Certifying the spin gap of the cation of indolizine in the Pariser–Parr–Pople model

The neutral parent is C₈H₇N, with the SMILES c1ccn2cccc2c1. Its nine heavy atoms, numbered in that order, have one π orbital each, and the 10 bonds are 1–2–…–9, 1–9 and 4–8. The Hamiltonian is H = −t Σ hᵢⱼ + Σ εᵢnᵢ + U Σ nᵢ↑nᵢ↓ + Σ Vᵢⱼ(nᵢ − zᵢ)(nⱼ − zⱼ), where hᵢⱼ = Σσ (c†ᵢσ cⱼσ + h.c.) hops along a bond. Here t = 2.4 eV and U = 11.26 eV. The site energy εᵢ is −10 eV on nitrogen 4, and 0 elsewhere. The core charge zᵢ is 2 on atom 4, and 1 elsewhere. The geometry is idealized as flat, with bonds of 1.4 Å and regular rings. The last sum has each pair of atoms once. At r Å apart, Vᵢⱼ is Ohno's form U/√(1 + (Ur/14.4)²) rounded to 0.01 eV, which at the shortest distances gives 7.59 eV at 1.40 Å, 5.54 eV at 2.265 Å and 5.25 eV at 2.425 Å.

For nine π electrons in this finite lattice model, E(S) is the lowest energy with total spin S. Which spin lies lowest, and by how much?

Bounds are rounded outwards (lower ones down, upper ones up). Gaps and percentages come from the rounded numbers.

The Hückel levels are −11.598, −4.120, −3.650, −2.301, −0.795, 1.532, 2.519, 3.780 and 4.634 eV, so nine free electrons leave an open shell, with one in the orbital at −0.795 eV. Atom by atom, the frontier orbital is (0.37, −0.20, −0.43, 0.05, 0.49, 0.11, −0.46, −0.26, 0.32) at −0.795 eV. The table has the first four of the five possible spins.

S | multiplets | free electrons | E(S) ≤ (numerical eigenvector)
1/2 | 8,820 | −44.13 | −31.586
3/2 | 5,760 | −40.30 | −27.920
5/2 | 1,215 | −34.13 | −23.219
7/2 | 80 | −26.23 | −17.970

The trial states suggest Δ = E(3/2) − E(1/2) ≈ 3.666 eV, but a positive lower bound on Δ needs a lower bound on E(3/2) above −31.586 eV. We minimize ⟨H⟩ over moments for which ⟨A†B⟩ is a positive semidefinite matrix, and verify the dual solution in interval arithmetic. The sector enters as ⟨A†Z⟩ = 0 for Z = Σnᵢ − 9 and the total Sᶻ − S and S⁺, which annihilate a multiplet's top state. Rung 0 draws A and B from 1, cᵢσ, nᵢ, nᵢ↑nᵢ↓, cᵢ↑cᵢ↓ and the spins Sᵢ, and each later rung adds a family, all together with adjoints, spin-rotated images and i ↔ j.

rung | added | moments | seconds | E(1/2) ≥ | E(3/2) ≥ | Δ ≥ | Δ ≤
0 | – | 495 and 495 | 0.7 | −38.731 | −34.546 | −2.960 | 10.811
1 | nᵢ↓cᵢ↑ on the 9 atoms | 711 and 711 | 1 | −35.529 | −31.986 | −0.400 | 7.609
2 | c†ᵢσ cⱼσ′ and cᵢσ cⱼσ′ on the 10 bonds | 2091 and 2091 | 14 | −33.077 | −29.885 | 1.701 | 5.157
3 | Sᶻᵢcⱼ↑ + S⁻ᵢcⱼ↓ on the 10 bonds | 2907 and 2907 | 32 | −32.821 | −29.573 | 2.013 | 4.901
4 | nᵢcⱼ↑ on the 10 bonds | 4287 and 4287 | 75 | −32.410 | −29.148 | 2.438 | 4.490

Rung 2 is the first to prove Δ > 0, and the last bracket is 56% as wide as the expected gap. For the other spins, rung 0 without the condition on S⁺ gives E(S) ≥ −28.504 eV for all S ≥ 5/2. So the ground state is a doublet, and these bounds put every other spin at least 2.438 eV higher. The differences of each rung's two lower bounds, 3.543, 3.192, 3.248 and 3.262 eV from rung 1 on, are only estimates. At rung 2, a rotation-invariant mixture with only ⟨S²⟩ ≥ 15/4 has 889 moments and gives E(3/2) ≥ −32.810 eV, a loss of 2.925 eV. Keeping Sᶻ = 3/2 but dropping the condition on S⁺ gives −29.886 eV, a loss of 0.001 eV.

Some uncertified moments at rung 4, beside the trial states', are:

moment | S = 1/2, optimum | S = 1/2, trial | S = 3/2, optimum | S = 3/2, trial
⟨Sᶻ₁⟩ | 0.048 | 0.047 | 0.165 | 0.150
⟨Sᶻ₂⟩ | 0.016 | 0.002 | 0.154 | 0.131
⟨Sᶻ₃⟩ | 0.081 | 0.082 | 0.221 | 0.276
⟨Sᶻ₄⟩ | 0.019 | 0.002 | 0.102 | 0.075
⟨Sᶻ₅⟩ | 0.121 | 0.160 | 0.194 | 0.153
⟨Sᶻ₆⟩ | −0.001 | −0.045 | 0.168 | 0.240
⟨Sᶻ₇⟩ | 0.143 | 0.204 | 0.185 | 0.159
⟨Sᶻ₈⟩ | 0.017 | 0.000 | 0.096 | 0.045
⟨h₁₂⟩ | 1.205 | 1.248 | 1.069 | 1.245
⟨h₁₉⟩ | 1.223 | 1.227 | 0.914 | 0.785
⟨h₂₃⟩ | 1.269 | 1.292 | 0.934 | 0.847
⟨h₃₄⟩ | 1.060 | 1.098 | 0.890 | 0.791
⟨h₄₅⟩ | 0.923 | 0.793 | 0.966 | 1.235
⟨h₄₈⟩ | 0.932 | 0.980 | 0.774 | 0.668
⟨h₅₆⟩ | 1.288 | 1.378 | 0.983 | 0.895
⟨h₆₇⟩ | 1.194 | 1.208 | 0.971 | 0.841
electrons per orbital at −3.650 | 1.934 | 1.928 | 1.859 | 1.857
electrons per orbital at −2.301 | 1.810 | 1.912 | 1.375 | 1.286
electrons per orbital at −0.795 | 1.139 | 1.066 | 1.054 | 1.066
electrons per orbital at 1.532 | 0.216 | 0.191 | 0.631 | 0.718
electrons per orbital at 2.519 | 0.109 | 0.094 | 0.468 | 0.408